First stop band for sound in a laminate of five layers

Longitudinal waves cross an infinite laminate of period 1, obeying −(p u′)′ = λ w u with λ = (2πν)². Its layers have thicknesses d = 0.1, 0.15, 0.15, 0.4 and 0.2, moduli p = 10, 10, 5, 20 and 20, and densities w = 1.5, 1, 1.5, 12 and 1. Bound the frequencies ν₁ and ν₂ at the edges of the first gap.

Bounds are rounded outwards (lower ones down, upper ones up). Percentages come from the printed numbers, and those after “at least” are rounded down.

The edges are the two lowest antiperiodic eigenvalues λⱼ = 1/xⱼ, and by Hadamard's theorem the period's transfer matrix has (2 + tr T)/4 = Π(1 − λxⱼ). A layer with r = d/p, m = wd and φ² = λrm multiplies (u, pu′) by [[cos φ, r sin φ/φ], [−λm sin φ/φ, cos φ]]. The running product T is a power series with exact rational coefficients, shown here cut short and rounded:

through layer | r | m | T₁₁ | T₁₂ | T₂₁ | T₂₂
1 | 0.01 | 0.15 | 1 − 0.00075λ + 9.3750×10⁻⁸λ² | 0.01 − 0.0000025λ | −0.15λ + 0.0000375λ² | 1 − 0.00075λ + 9.3750×10⁻⁸λ²
2 | 0.015 | 0.15 | 1 − 0.004125λ + 2.5547×10⁻⁶λ² | 0.025 − 3.0625×10⁻⁵λ | −0.3λ + 0.000375λ² | 1 − 0.003375λ + 2.0859×10⁻⁶λ²
3 | 0.03 | 0.225 | 1 − 0.0165λ + 3.9750×10⁻⁵λ² | 0.055 − 0.00025λ | −0.525λ + 0.0025688λ² | 1 − 0.012375λ + 2.8594×10⁻⁵λ²
4 | 0.02 | 4.8 | 1 − 0.075λ + 0.0014351λ² | 0.075 − 0.0034575λ | −5.325λ + 0.18377λ² | 1 − 0.324375λ + 0.0064306λ²
5 | 0.01 | 0.2 | 1 − 0.12925λ + 0.0033657λ² | 0.085 − 0.0067796λ | −5.525λ + 0.20416λ² | 1 − 0.340375λ + 0.0074516λ²

The full, unrounded product has
(2 + tr T)/4 ≈ 1 − 0.11740625 λ + 0.0027043411 λ² − 2.4496397×10⁻⁵ λ³ + 1.1895932×10⁻⁷ λ⁴ − 3.5999815×10⁻¹⁰ λ⁵ + …

The xⱼ are the Green's operator's eigenvalues, all positive, and Newton's identities give its traces sₙ = Σ xⱼⁿ:
s₁ = Σr Σm/4 = 0.085×5.525/4 = 0.11740625
s₂ ≈ 0.11740625 s₁ − 0.0027043411 × 2 ≈ 0.0083755453
s₃ ≈ 0.11740625 s₂ − 0.0027043411 s₁ + 2.4496397×10⁻⁵ × 3 ≈ 0.00073932401
s₄ ≈ 0.11740625 s₃ − 0.0027043411 s₂ + 2.4496397×10⁻⁵ s₁ − 1.1895932×10⁻⁷ × 4 ≈ 6.6551121×10⁻⁵
s₅ ≈ 0.11740625 s₄ − 0.0027043411 s₃ + 2.4496397×10⁻⁵ s₂ − 1.1895932×10⁻⁷ s₁ + 3.5999815×10⁻¹⁰ × 5 ≈ 6.0071373×10⁻⁶

Since x₁ ≤ s₁, ν₁ ≥ 0.464 (Lyapunov, Krein). The ratio sₙ/sₙ₋₁ bounds x₁ from below, being a weighted mean of the xⱼ. Likewise the roots of (s₃ − xs₂)(s₅ − xs₄) = (s₄ − xs₃)² are Ritz values, and bound x₁ and x₂ from below. From these s₂ to s₅, x² − 0.1027787x + 0.001126569 ≈ 0, so x₁ ≥ 0.090303 and x₂ ≥ 0.0124. Each leaves less of s₅ for the other: x₁⁵ + x₂⁵ ≤ s₅, with x₂ ≤ x₁, gives x₁ ≤ 0.090309 and x₂ ≤ 0.0185. The exact traces confirm all four. Without rounding, in terms of ν = 1/(2π√x), and ending at other traces, against a true gap of about 0.81533 (uncertified, from the roots of 2 + tr T):

last trace | ν₁ | ν₂ | share of the gap proved
1 | ≥ 0.464 | ≥ 0.656 | none
2 | [0.526, 0.596] | ≥ 0.664 | 8.34%
3 | [0.5292, 0.5357] | ≥ 0.825 | 35.5%
4 | [0.52957, 0.53002] | [0.991, 1.877] | 56.5%
5 | [0.529609, 0.529625] | [1.17, 1.43] | 78.5%
6 | [0.5296112, 0.5296119] | [1.282, 1.362] | 92.3%
7 | [0.5296113, 0.5296114] | [1.326, 1.349] | 97.7%
8 | [0.5296113, 0.5296114] | [1.3402, 1.3459] | 99.4%
9 | [0.5296113, 0.5296114] | [1.3437, 1.3452] | 99.8%

Nine traces take 23 ms and forbid 0.5296114 < ν < 1.3437, a band 87% as wide as its central frequency. By their upper bounds, the two edges supply at least 76% and 11% of s₁, and 99% and 0.37% of s₃. The travel time is Σ√(rm) ≈ 0.0387 + 0.0474 + 0.0822 + 0.310 + 0.0447, so Bragg's condition gives ν ≈ 0.956, inside the gap.